Blume–Capel model on the strained honeycomb lattice, with J₁, J₂, J₃, J₄′, h and D

The infinite strained honeycomb lattice has sites (0,0), (0,2), repeated with periods (1,3) and (−1,3), with metric R² = 4x² + y². Each site has a spin S = 0 or ±1, and H = Σ J SᵢSⱼ + Σ D Sᵢ² − Σ h Sᵢ, counting each pair once, with couplings labelled by symmetry class.

class | R² | example | pairs per site
1 | 4 | (0,0) to (0,2) | 1/2
2 | 5 | (1,−1) to (0,0) | 1
3 | 13 | (0,0) to (1,3) | 2
4′ | 16 | (0,−4) to (0,0) | 1/2

Bound the ground-state energy per site, E₀, for (J₁, J₂, J₃, J₄′, h, D) = (4, 4, 1, −2, 15, 4), (3, 1, 1, −1, 4, 2), (20, 18, 9, 3, 39, 21) and (8, 5, 5, 3, 22, 7).

With spatial averages M = ⟨S⟩, Q = ⟨S²⟩ and C = ⟨SᵢSⱼ⟩, the energy per site is E = (1/2)J₁C₁ + J₂C₂ + 2J₃C₃ + (1/2)J₄′C₄′ − hM + DQ. An inequality that holds in every state of a small cluster can be averaged over all the cluster's symmetry images. That makes it a linear constraint on these moments in any configuration, periodic or not. Below, a, b, c, … are the values on a cluster's sites, in order, and brackets give the classes of their pairs. Each step adds a constraint that the last optimum violates, and minimizes E again. The steps were picked from a wider search, with the final certificate known.

For (4, 4, 1, −2, 15, 4), E = −15M + 4Q + 2C₁ + 4C₂ + 2C₃ − C₄′. Term by term, E ≥ −24 at the moments (M, Q, C₁, C₂, C₃, C₄′) = (1, 0, −1, −1, −1, 1).
On the site a (0,0), the integer N = a has ⟨N⟩ = M and ⟨N²⟩ = Q, so N(N−1) ≥ 0 gives L₁ = −M + Q ≥ 0. It was −1 at the last optimum; now linear programming gives E ≥ −20 at (1, 1, −1, −1, −1, 1).
On (0,0), (1,3) [in class 3], (a+b−1)(a+b−2) ≥ 0 gives L₂ = 1 − 3M + Q + C₃ ≥ 0. It was −2; now E ≥ −16 at (1, 1, −1, −1, 1, 1).
On (1,−1), (0,0) [in class 2], (a+b)(a+b−1) ≥ 0 gives L₃ = −M + Q + C₂ ≥ 0. It was −1; now E ≥ −12 at (1, 1, −1, 0, 1, 1).
On (0,0), (0,2) [in class 1], (a+b−1)(a+b−2) ≥ 0 gives L₄ = 1 − 3M + Q + C₁ ≥ 0. It was −2; now E ≥ −26/3 at (1/3, 1, −1, −2/3, −1, 1).
On the sites of L₄, (a+b)(a+b−1) ≥ 0 gives L₅ = −M + Q + C₁ ≥ 0. It was −1/3; now E ≥ −17/2 at (1/2, 1, −1/2, −1/2, −1/2, 1).
On the sites of L₃, −a − b + ab ≥ −1 in all 3² states, so L₆ = 1 − 2M + C₂ ≥ 0. It was −1/2; now E ≥ −27/4 at (1/4, 3/4, −1/2, −1/2, −1, 1).
On (0,−4), (0,0) [in class 4′], (b−a)(b−a−1) ≥ 0 gives L₇ = Q − C₄′ ≥ 0. It was −1/4; now E ≥ −20/3 at (1/3, 1, −2/3, −1/3, −1, 1).
On the sites of L₂, −a − b + ab ≥ −1 in all 3² states, so L₈ = 1 − 2M + C₃ ≥ 0. It was −2/3; now E ≥ −6 at (1/2, 1/2, 0, 0, 0, 1/2).
On the triangle a (1,−1), b (0,0), c (0,2) [bc in class 1; ab in 2; ac in 3], (a+b+c−1)(a+b+c−2) ≥ 0 gives L₉ = 2 − 9M + 3Q + 2C₁ + 2C₂ + 2C₃ ≥ 0. It was −1; now E ≥ −16/3 at (2/3, 2/3, 1/3, 1/3, 1/3, 2/3).
The certificate is E + 16/3 = (1/3)L₁ + (2/3)L₄ + (8/3)L₆ + L₇ + (2/3)L₈ + (2/3)L₉, in which no term is negative. From above, a search of periodic cells suggests S = 0 where y ≡ 0, 5 mod 9; otherwise S = +1 (6-site cell). Per cell SᵢSⱼ sums to 1 over 3, 2 over 6, 4 over 12 and 2 over 3 pairs, which matches the optimum, so E₀ = −16/3.
Relative to the ordering energy (a uniformly random configuration’s energy minus this one’s), 8/3 + 16/3 = 8, the gap went 233%, 183%, 133%, 83%, 42%, 40%, 18%, 17%, 8.3%, 0, and dropping one constraint reopens it to 8.3% (L₄), 33% (L₆), 4.2% (L₇), 1.2% (L₈) or 8.3% (L₉). Dropping just L₁ costs nothing. For general couplings the multipliers are (5J₄′ + 2h + 10D − 8J₁ − 4J₂ − 8J₃)/12 on L₁, (J₁ − 4J₂ − 8J₃ − J₄′ + 2h − 2D)/6 on L₄, (2J₂ + 2h − 2J₁ − 8J₃ − J₄′ − 2D)/6 on L₆, −J₄′/2 on L₇, (4J₃ + 2h − 2J₁ − 4J₂ − J₄′ − 2D)/6 on L₈ and (2J₁ + 4J₂ + 8J₃ + J₄′ − 2h + 2D)/12 on L₉. Varying h alone, the proof holds for 13 ≤ h ≤ 19. Below 13 the structure is beaten by S = −1 where y ≡ 0, 5 mod 9; otherwise S = +1 (6-site cell), with moments (1/3, 1, −1/3, −1/3, −1/3, 1). Above 19 it is beaten by S = +1 everywhere, with moments (1, 1, 1, 1, 1, 1).

For (3, 1, 1, −1, 4, 2), E = −4M + 2Q + (3/2)C₁ + C₂ + 2C₃ − (1/2)C₄′. With L₁ to L₉, E ≥ −31/12 at (−1/6, 5/6, −1, −1, −1, 5/6).
On the sites of L₉, (a+b+c)(a+b+c−1) ≥ 0 gives L₁₀ = −3M + 3Q + 2C₁ + 2C₂ + 2C₃ ≥ 0. It was −3; now E ≥ −3/2 at (1/3, 1, −2/3, 0, −1/3, 1).
On the sites of L₄, −a − b + ab ≥ −1 in all 3² states, so L₁₁ = 1 − 2M + C₁ ≥ 0. It was −1/3, but (0, 1, −1, 1/2, −1, 1) still reaches −3/2.
On (1,−1), (0,0), (1,3) [ab in 2; bc in 3; ac in 4′], −ab − ac + bc ≥ −1 in all 3³ states, so L₁₂ = 1 − C₂ + C₃ − C₄′ ≥ 0. It was −3/2; now E ≥ −4/3 at (1/3, 1, −1/3, −1/3, −1/3, 1).
The certificate is E + 4/3 = (1/3)L₇ + (7/9)L₈ + (5/9)L₁₀ + (7/18)L₁₁ + (1/9)L₁₂ + (1/18)(1 − C₄′). Take S = −1 where y ≡ 0, 5 mod 9; otherwise S = +1 (6-site cell). Per cell SᵢSⱼ sums to −1 over 3, −2 over 6, −4 over 12 and 3 over 3 pairs, which matches the optimum, so E₀ = −4/3.
Relative to the ordering energy, 4/3 + 4/3 = 8/3, the gap went 47%, 6.3%, 6.3%, 0, and dropping one constraint reopens it to 47% (L₁₀) or 6.3% (L₁₂). Dropping just L₇, L₈ or L₁₁ costs nothing. For general couplings the multipliers are (h + 3D − J₁ − 2J₂ − 4J₃)/3 on L₇, (J₂ + 2J₃ + 4h − 4J₁)/9 on L₈, (J₁ + 2J₂ + 4J₃ − h)/9 on L₁₀, (5J₁ − 8J₂ − 16J₃ + 4h)/18 on L₁₁, (2J₁ − 5J₂ + 8J₃ − 2h)/9 on L₁₂ and (2J₁ + 22J₂ + 8J₃ − 9J₄′ − 2h − 18D)/18 on (1 − C₄′). Varying h alone, the proof holds for 3 ≤ h ≤ 9/2.

For (20, 18, 9, 3, 39, 21), E = −39M + 21Q + 10C₁ + 18C₂ + 18C₃ + (3/2)C₄′. With L₁ to L₁₂, E ≥ −23/2 at (0, 1, 1/2, −1, −1, −1).
On the sites of L₉, −2a − b − c + 2a² + 2ab + 2ac + bc ≥ −1 in all 3³ states, so L₁₃ = 1 − 4M + 2Q + C₁ + 2C₂ + 2C₃ ≥ 0. It was −1/2; now E ≥ −61/6 at (1/3, 1/3, 1/3, 0, −1/3, −1).
On the sites of L₂, (a+b)(a+b−1) ≥ 0 gives L₁₄ = −M + Q + C₃ ≥ 0. It was −1/3; now E ≥ −175/18 at (1/3, 5/9, 1/9, −2/9, −2/9, −1).
On the sites of L₇, (a+b)(a+b−1) ≥ 0 gives L₁₅ = −M + Q + C₄′ ≥ 0. It was −7/9; now E ≥ −77/9 at (1/3, 5/9, 1/9, −2/9, −2/9, −2/9).
On the sites of L₉, −5a − 3b − 3c + 3a² + b² + c² + 4ab + 4ac + 2bc ≥ −2 in all 3³ states, so L₁₆ = 2 − 11M + 5Q + 2C₁ + 4C₂ + 4C₃ ≥ 0. It was −4/9; now E ≥ −25/3 at (1/3, 1, −1/3, −1/3, −1/3, −2/3).
On a (1,−1), b (0,0), c (0,2), d (1,3) [bc in 1; ab, cd in 2; ac, bd in 3; ad in 4′], N = a+2b+2c+2d has ⟨N⟩ = 7M and ⟨N²⟩ = 13Q + 8C₁ + 12C₂ + 12C₃ + 4C₄′, so (N−1)(N−2) ≥ 0 gives L₁₇ = 2 − 21M + 13Q + 8C₁ + 12C₂ + 12C₃ + 4C₄′ ≥ 0. It was −16/3; now E ≥ −67/10 at (1/5, 3/5, 1/5, −2/5, −2/5, 3/5).
The certificate is E + 67/10 = (1/5)L₃ + (7/10)L₇ + (5/2)L₁₃ + (1/5)L₁₄ + (31/20)L₁₆ + (11/20)L₁₇. Take S = −1 where y ≡ 0, 11 mod 15; S = +1 for 3, 8, 12, 14; otherwise S = 0 (10-site cell). Per cell SᵢSⱼ sums to 1 over 5, −4 over 10, −8 over 20 and 3 over 5 pairs, which matches the optimum, so E₀ = −67/10.
Relative to the ordering energy, 14 + 67/10 = 207/10, the gap went 23%, 17%, 15%, 9.0%, 7.9%, 0, and dropping one constraint reopens it to 0.41% (L₃), 3.6% (L₁₃), 0.41% (L₁₄), 3.3% (L₁₆) or 7.9% (L₁₇). Dropping just L₇ costs nothing. The simpler choice of S = 0 where y ≡ 0 mod 9; S = −1 for 2, 6; otherwise S = +1 (6-site cell) has moments (1/6, 5/6, 0, −2/3, −1/3, 2/3), so the certificate's nonzero terms are L₇ = 1/6, L₁₄ = 1/3 and L₁₆ = 1/3, and it lies (7/10)·(1/6) + (1/5)·(1/3) + (31/20)·(1/3) = 7/10 above the lower bound.

For (8, 5, 5, 3, 22, 7), E = −22M + 7Q + 4C₁ + 5C₂ + 10C₃ + (3/2)C₄′. With L₁ to L₁₇, E ≥ −119/19 at (15/38, 23/38, −4/19, 11/38, −4/19, −4/19).
On the sites of L₁₇, N = a+b+c+d has ⟨N⟩ = 4M and ⟨N²⟩ = 4Q + 2C₁ + 4C₂ + 4C₃ + 2C₄′, so (N−1)(N−2) ≥ 0 gives L₁₈ = 1 − 6M + 2Q + C₁ + 2C₂ + 2C₃ + C₄′ ≥ 0. It was −8/19; now E ≥ −6 at (1/3, 2/3, −1/3, 1/6, −1/3, 1/3).
On the parallelogram a (1,−3), b (1,−1), c (0,0), d (0,2), add these lines, whose means follow the arrows:
  −5(a + d) − 6(b + c) → −22M
  3(a² + d²) + 2(b² + c²) → 10Q
  3(ab + cd) → 6C₁
  4bc → 4C₂
  5(ac + bd) → 10C₃
Over 3⁴ states the least sum is −4, so L₁₉ = 2 − 11M + 5Q + 3C₁ + 2C₂ + 5C₃ ≥ 0. It was −2/3; now E ≥ −363/64 at (9/32, 23/32, 1/32, −13/64, −7/16, 1/2).
On a (1,−1), b (0,0), c (0,2), d (1,3), add:
  −3(a + d) − 4(b + c) → −14M
  2(b² + c²) + a² + d² → 6Q
  4bc → 4C₁
  3(ab + cd) → 6C₂
  3(ac + bd) → 6C₃
  2ad → 2C₄′
Over 3⁴ states the least sum is −2, so L₂₀ = 1 − 7M + 3Q + 2C₁ + 3C₂ + 3C₃ + C₄′ ≥ 0. It was −11/64; now E ≥ −11/2 at (7/20, 13/20, 1/10, −1/10, −3/10, 1/2).
The certificate is E + 11/2 = 3L₈ + (1/2)L₁₄ + (1/2)L₁₈ + (1/2)L₁₉ + L₂₀. Take S = −1 where y ≡ 2 mod 6; S = 0 for 3; otherwise S = +1 (4-site cell). Per cell SᵢSⱼ sums to −1 over 2, 2 over 4, −4 over 8 and −1 over 2 pairs, and the moments are (1/4, 3/4, −1/2, 1/2, −1/2, −1/2), so E₀ = −11/2.
Relative to the ordering energy, 14/3 + 11/2 = 61/6, the gap went 7.5%, 4.9%, 1.7%, 0, and dropping one constraint reopens it to 9.8% (L₈), 1.8% (L₁₄), 1.6% (L₁₈), 2.5% (L₁₉) or 1.7% (L₂₀). The simpler choice of S = +1 where y ≡ 2 mod 3; otherwise S = 0 (2-site cell) has moments (1/2, 1/2, 0, 0, 1/2, 0), so the certificate's nonzero terms are L₈ = 1/2, L₁₄ = 1/2, L₁₉ = 3/2 and L₂₀ = 1/2, and it lies 3·(1/2) + (1/2)·(1/2) + (1/2)·(3/2) + 1/2 = 3 above the lower bound.

The searches whose results were kept took 0.4 s.